Bounds from concavity in the spinless t–V model on the chain at n = 1/2

Spinless fermions move on an infinite one-dimensional lattice. The bonds are j–(j+1). Each site has two bonds.

  H = Σ_bonds [−t T_ij + V q_i q_j],

with T_ij = c†_i c_j + h.c. and q_i = n_i − ½. Here t = 1 and V = 2. There are n = 1/2 fermions per site, and e is the ground-state energy per site. What do energy bounds at other values of V prove about w = ⟨∂H/∂V⟩ per site, in any ground state at V = 2?

Bounds on e and w are rounded outwards (lower ones down, upper ones up), and a tiny safety margin can shift even round values. Gaps come from the printed numbers.

Here w = ⟨q_i q_j⟩, averaged over equivalent terms. The ground state at V = 2 is a trial state at any other V, so e(V) ≤ e(2) + (V − 2)w. A lower bound at a larger V therefore limits w from below, and one at a smaller V from above.

Lower bounds come from Anderson's argument. In a symmetry-averaged state equivalent terms have equal means, so one cell of H has the same mean as any cluster operator h with the same total coefficient for each type of term. That mean is at least the lowest level of h over all particle numbers. The coefficients are optimized on the sites 0 1 2 3 4 5, and then on 0 1 2 3 4 5 6 7 8 9 10 11 12, there with T_ij and q_i q_j allowed on further pairs, in 3 s a point. Upper bounds are from matrix-product states of bond dimension up to 56. The gap between the two is given relative to the energy that the upper bound gains over uncorrelated sites, filled at random. These have energy 0.

At V = 2, with sites numbered from 1 as listed, the coefficients on six sites round to
  h = −0.17(T_12 + T_56)/2 − 0.5(T_23 + T_45)/2 − 0.33 T_34 + 0.33(q_1 q_2 + q_5 q_6)/2 + (q_2 q_3 + q_4 q_5)/2 + 0.67 q_3 q_4.
With 0, 1, 2, … fermions the lowest levels are about 0.50, −0.51, −0.88, −0.934, −0.88, −0.51, 0.50. The proved minimum gives e ≥ −0.9343.

At V = 4, the coefficients on six sites round to
  h = −0.19(T_12 + T_56)/2 − 0.48(T_23 + T_45)/2 − 0.33 T_34 + 0.53(q_1 q_2 + q_5 q_6)/2 + 2.09(q_2 q_3 + q_4 q_5)/2 + 1.38 q_3 q_4.
The levels are about 1.00, −0.60, −1.20, −1.285, −1.20, −0.60, 1.00. The proved minimum gives e ≥ −1.2853.

The table's other lower bounds, including all those on 13 sites, come from separate certificates that are not shown. Unless stated otherwise, what follows uses the better lower bound in each row.
V | lower bound, 6 sites | lower bound, 13 sites | upper bound | gap
0 | −0.6667 | −0.6420 | – | –
0.5 | −0.7252 | −0.6966 | – | –
1 | −0.7894 | −0.7570 | −0.7499 | 0.95%
1.5 | −0.8591 | −0.8231 | – | –
2 | −0.9343 | −0.8949 | −0.8862 | 0.98%
3 | −1.1003 | −1.0557 | – | –
4 | −1.2853 | −1.2403 | −1.2344 | 0.48%
6 | −1.6985 | −1.6635 | – | –
8 | −2.1478 | −2.1235 | – | –

The chords from V = 2 are:
  to 0: w ≤ (−0.8862 + 0.6420)/2 ≤ −0.122
  to 0.5: w ≤ (−0.8862 + 0.6966)/1.5 ≤ −0.126
  to 1: w ≤ (−0.8862 + 0.7570) ≤ −0.129
  to 1.5: w ≤ (−0.8862 + 0.8231)/0.5 ≤ −0.126
  to 3: w ≥ (−1.0557 + 0.8862) ≥ −0.170
  to 4: w ≥ (−1.2403 + 0.8862)/2 ≥ −0.178
  to 6: w ≥ (−1.6635 + 0.8862)/4 ≥ −0.195
  to 8: w ≥ (−2.1235 + 0.8862)/6 ≥ −0.207
So −0.170 ≤ w ≤ −0.129, from V = 3 and 1. The trial state has −0.148 (uncertified). With six sites the range is −0.200 to −0.109. The short chord to 1.5 is not the best, and over so small a step the gap 0.0087 amounts to 0.017 in w.

At V = 1 the best chords go to 2 and 0: w ≥ (−0.8949 + 0.7499) ≥ −0.145 and w ≤ (−0.7499 + 0.6420) ≤ −0.107, against −0.125 in the trial state.
At V = 4 the best chords go to 6 and 3: w ≥ (−1.6635 + 1.2344)/2 ≥ −0.215 and w ≤ (−1.2344 + 1.0557) ≤ −0.178, against −0.199 in the trial state.
Thus w falls by at least 0.033 from V = 1 to 4. Concavity also fills in the table: e(2.5) is at least the average of −0.8949 and −1.0557, so at least −0.9753, and at most −0.8862 + 0.5 × (−0.129) ≤ −0.9507.